The order of the low levels of BHe⁵⁺ at R = 0.8 bohr

Two electrons move in the continuum around fixed nuclei: B and He are a distance R apart, where R = 0.8. In atomic units Ĥ = h₁ + h₂ + 1/r₁₂, with h = −∇²/2 − 5/r_B − 2/r_He. Energies omit the nuclear repulsion, 10/0.8 = 12.5. The point group is C∞v, of whose rotations about the z axis only multiples of 45° are used to sort the states. Levels are numbered 1¹Σ⁺, 2¹Σ⁺, … in each sector. How much of their order can be proved?

Bounds are rounded outwards (lower ones down, upper ones up). Gaps come from the printed numbers.

The states of h below −1.21 are counted by the eigenvalues above 1 of its Birman–Schwinger kernel. Expanding that in 1300 Sturmians, with a bound on the rest, shows that eigenvalue number 31 is at most 0.936, so there are only 30: 10×σ + 6×π + 3×δ + φ. Gaussian orbitals |i⟩ approximate those, and 7×σ + 3×π + δ more allow for correlation. Bounds on their residuals prove h ≥ Σ eᵢ|i⟩⟨i| − 1.21(1 − P), where P projects on all 45. These are the main ones used below, with their radius about the centre of charge, their mean inverse distance from each kind of centre (which shows where they sit) and their e:

orbital | √⟨r²⟩ | ⟨1/r_B⟩ | ⟨1/r_He⟩ | e
1σ | 0.404 | 4.97 | 1.30 | −15.045
2σ | 0.772 | 1.53 | 2.55 | −7.050
1π | 0.948 | 1.39 | 1.06 | −5.079
3σ | 1.23 | 1.35 | 0.75 | −4.539
4σ | 1.4 | 0.94 | 1.03 | −3.026
5σ | 1.9 | 0.72 | 0.90 | −2.886
2π | 1.6 | 0.79 | 0.82 | −2.778
1δ | 1.7 | 0.71 | 0.66 | −2.558
3π | 2.2 | 0.67 | 0.57 | −2.406
6σ | 2.5 | 0.64 | 0.44 | −2.205

Without repulsion a configuration has its bare energy, the sum of its e. A state with an electron outside P is only known to lie above −15.045 − 1.21 = −16.255, a ceiling on every bound from these orbitals. Bazley's projection restores part of the repulsion: by Cauchy–Schwarz, 1/r₁₂ is at least the operator that is (Q r₁₂ Q)⁻¹ on a set Q of configurations and 0 elsewhere, so that replacement lowers every level. Here Q holds all 2025 products, and the true Ĥ in the same space gives upper bounds (13 s). Each gap is relative to the level's distance below the one-electron ion at −15.044.

level | leading configuration (uncertified) | its bare energy | lower | upper | gap
1¹Σ⁺ | (1σ)² 98% | −15.045 − 15.045 = −30.090 | −27.335 | −27.138 | 1.6%
1³Σ⁺ | 1σ 2σ 99% | −15.045 − 7.050 = −22.095 | −20.898 | −20.886 | 0.21%
2¹Σ⁺ | 1σ 2σ 97% | −15.045 − 7.050 = −22.095 | −20.667 | −20.607 | 1.1%
1³Π | 1σ 1π 98% | −15.045 − 5.079 = −20.124 | −18.957 | −18.941 | 0.41%
1¹Π | 1σ 1π 96% | −15.045 − 5.079 = −20.124 | −18.833 | −18.792 | 1.1%
2³Σ⁺ | 1σ 3σ 98% | −15.045 − 4.539 = −19.584 | −18.576 | −18.567 | 0.26%
3¹Σ⁺ | 1σ 3σ 95% | −15.045 − 4.539 = −19.584 | −18.440 | −18.404 | 1.1%
3³Σ⁺ | 1σ 5σ 76% | −15.045 − 2.886 = −17.931 | −17.330 | −17.317 | 0.57%
4¹Σ⁺ | 1σ 5σ 93% | −15.045 − 2.886 = −17.931 | −17.280 | −17.253 | 1.2%
4³Σ⁺ | 1σ 4σ 74% | −15.045 − 3.026 = −18.071 | −17.248 | −17.229 | 0.87%
5¹Σ⁺ | 1σ 4σ 92% | −15.045 − 3.026 = −18.071 | −17.230 | −17.203 | 1.3%
2³Π | 1σ 2π 95% | −15.045 − 2.778 = −17.823 | −17.114 | −17.093 | 1.0%
2¹Π | 1σ 2π 94% | −15.045 − 2.778 = −17.823 | −17.103 | −17.076 | 1.3%
1³Δ | 1σ 1δ 96% | −15.045 − 2.558 = −17.603 | −16.955 | −16.936 | 1.0%
1¹Δ | 1σ 1δ 96% | −15.045 − 2.558 = −17.603 | −16.953 | −16.933 | 1.1%
3³Π | 1σ 3π 94% | −15.045 − 2.406 = −17.451 | −16.867 | −16.852 | 0.83%
3¹Π | 1σ 3π 90% | −15.045 − 2.406 = −17.451 | −16.837 | −16.812 | 1.4%
5³Σ⁺ | 1σ 6σ 94% | −15.045 − 2.205 = −17.250 | −16.727 | −16.715 | 0.72%

The same calculation puts every other level at −16.689 or above, so exactly 5·1 + 4·2 + 5·3 + 4·6 = 52 states lie lower, counting each level's spin and spatial degeneracy. The proved order is 1¹Σ⁺ < 1³Σ⁺ < 2¹Σ⁺ < 1³Π < 1¹Π < 2³Σ⁺ < 3¹Σ⁺ < 3³Σ⁺ < 4¹Σ⁺ < {4³Σ⁺, 5¹Σ⁺} < {2³Π, 2¹Π} < {1³Δ, 1¹Δ} < 3³Π < 3¹Π < 5³Σ⁺, with overlapping enclosures in braces. Repulsion puts 4¹Σ⁺ below 5¹Σ⁺, although 1σ 5σ starts 0.140 above 1σ 4σ.

Separate Temple–Lehmann bounds with correlated Gaussians narrow 1¹Σ⁺ to [−27.1464552, −27.1464141], 1³Σ⁺ to [−20.887631, −20.887471], 2¹Σ⁺ to [−20.61238, −20.61187] and 1³Π to [−18.943669, −18.943282].

Where one configuration makes up at least half of both a triplet and a singlet of the same symmetry, the best of these enclosures test Hund's rule. The means are those of the pure configuration in each spin:

configuration | levels | ⟨r₁₂⟩ | ⟨1/r₁₂⟩ | singlet − triplet | lower level
1σ 2σ | 1³Σ⁺, 2¹Σ⁺ | 0.933, 0.861 | 1.24, 1.55 | [0.275091, 0.275761] | triplet
1σ 1π | 1³Π, 1¹Π | 0.967, 0.902 | 1.24, 1.45 | [0.110282, 0.151669] | triplet
1σ 3σ | 2³Σ⁺, 3¹Σ⁺ | 1.12, 1.09 | 1.06, 1.29 | [0.127, 0.172] | triplet
1σ 5σ | 3³Σ⁺, 4¹Σ⁺ | 1.85, 1.84 | 0.654, 0.705 | [0.037, 0.077] | triplet
1σ 4σ | 4³Σ⁺, 5¹Σ⁺ | 1.41, 1.39 | 0.876, 0.947 | [−0.001, 0.045] | undecided
1σ 2π | 2³Π, 2¹Π | 1.56, 1.55 | 0.768, 0.794 | [−0.010, 0.038] | undecided
1σ 1δ | 1³Δ, 1¹Δ | 1.66, 1.66 | 0.704, 0.711 | [−0.017, 0.022] | undecided
1σ 3π | 3³Π, 3¹Π | 2.03, 2.02 | 0.626, 0.679 | [0.015, 0.055] | triplet